Temple's bound with a proved gap for a 16-site piece of the square lattice in the Hubbard model

The sites, with one orbital each, lie on a square grid:

 1   2
 3   4   5   6
     7   8   9
        10  11  12  13
        14  15  16

The 21 nearest-neighbour bonds are 1–2, 3–4–5–6, 7–8–9, 10–11–12–13, 14–15–16, 1–3, 2–4, 4–7, 5–8, 6–9, 8–10, 9–11, 10–14, 11–15 and 12–16. The Hamiltonian is H = −t Σ hᵢⱼ + U Σ nᵢ↑nᵢ↓, where hᵢⱼ = Σσ (c†ᵢσ cⱼσ + h.c.) hops along a bond. Here t = 1 and U = 4, so energies are in units of t.

With four electrons and total spin 0, this finite lattice model has 5,440 multiplets, with energies E₀ ≤ E₁ ≤ …. We bound E₀ from both sides, using only products of the Hamiltonian with vectors.

Bounds are rounded outwards: lower ones (including Temple's ρ) down, and upper ones (the mean energies) up. Differences and percentages come from the printed numbers.

Temple's inequality says that a state with mean energy m and variance σ² gives E₀ ≥ m − σ²/(ρ − m), provided that m < ρ ≤ E₁. It follows from ⟨(H − E₀)(H − ρ)⟩ ≥ 0. A Ritz value for E₁ is an upper bound, so it can't serve as ρ. But the repulsion is positive, so no level Eⱼ falls as U grows, and at U = 0 all are known. The one-electron levels are ±2.9482, ±2.4265, ±1.8267, ±1.2773, ±0.9100, ±0.7378, ±0.2822 and 0 (twice). Listing their occupations from the lowest up, the free singlets begin:

level | occupations | energy
E₀ | 22 | −10.7494
E₁ | 211 | −10.1496
E₂ | 121 | −9.6279
E₃ | 2101 | −9.6002
E₄ | 202 | −9.5498
E₅ | 21001 | −9.2329

The free E₁ gives ρ = −10.150, but at U = 4 the best trial state has m = −9.9960956, which is above it. So start from E₂ ≥ −9.628 and raise U in steps, with the start and the steps planned from the numerical low spectrum up to the final U. Eⱼ ≥ x means that at most j levels lie below x, so finding i of them in a window under x leaves at most j − i below the window, there and at all larger U. Residuals verify each value to 10⁻⁴ (0.01 s in all, without the planning).

U | known | eigenvalues found below that | conclusion
2 | E₂ ≥ −9.628 | −9.6471 | E₁ ≥ −9.648

So ρ = −9.648 is valid at U = 4. The trial states are Lanczos vectors grown from the free ground singlet, which has Σ⟨nᵢ↑nᵢ↓⟩ = 0.0035 + 2×0.0082 + 0.0697 + 0.0288 + 0.0034 + 0.0118 + 0.0343 + 0.0140 + 0.0189 + 0.0643 + 0.0151 + 0.0003 + 0.0060 + 0.0262 + 0.0072 = 0.3199, and so m ≈ −10.7494 + 4×0.3199. The tridiagonal matrix begins with −9.47, −0.43, 1.11, 5.08, 0.54 on its diagonal and 2.04, 3.32, 6.87, 5.61 beside it. Lehmann's bound is Temple's for the vector of the same Krylov space that makes it highest. Widths are shares of the 0.526 that m gains in all.

Lanczos steps | m ≥ E₀ | σ² | ρ − m | Temple | width | Lehmann | width
0 | −9.470 | 4.15 | −0.178 | no bound | – | no bound | –
1 | −9.908 | 0.486 | 0.260 | −11.78 | 356% | −11.62 | 325%
2 | −9.956 | 0.228 | 0.308 | −10.70 | 141% | −10.45 | 94%
3 | −9.978 | 0.0660 | 0.330 | −10.18 | 38% | −10.12 | 27%
4 | −9.987 | 0.0406 | 0.339 | −10.11 | 23% | −10.049 | 12%
6 | −9.994 | 0.00836 | 0.346 | −10.019 | 4.8% | −10.007 | 2.5%
8 | −9.9957 | 0.00153 | 0.3477 | −10.0002 | 0.86% | −9.9981 | 0.46%
10 | −9.996033 | 0.000264 | 0.348033 | −9.99680 | 0.15% | −9.99645 | 0.079%
12 | −9.996084 | 0.000051 | 0.348084 | −9.99624 | 0.030% | −9.996163 | 0.015%
15 | −9.9960956 | 0.0000065 | 0.3480956 | −9.996115 | 0.0037% | −9.996105 | 0.0018%

Taking E₀ ≈ −9.9960956, after three steps the upper bound is off by 0.018 and Temple's by 0.18. The inequality allows the admixed states to sit at ρ, 0.348 above E₀, while their typical excitation energy σ²/(m − E₀) is 0.0660/0.018 ≈ 3.7. The numerical E₁ ≈ −9.368 in place of ρ would narrow Temple's last bracket by a factor of 1.80. Temple's last bound is −9.996115, and Lehmann's best gives −9.996105 ≤ E₀ ≤ −9.9960956. This singlet is nondegenerate, with the next at least 0.3480956 higher.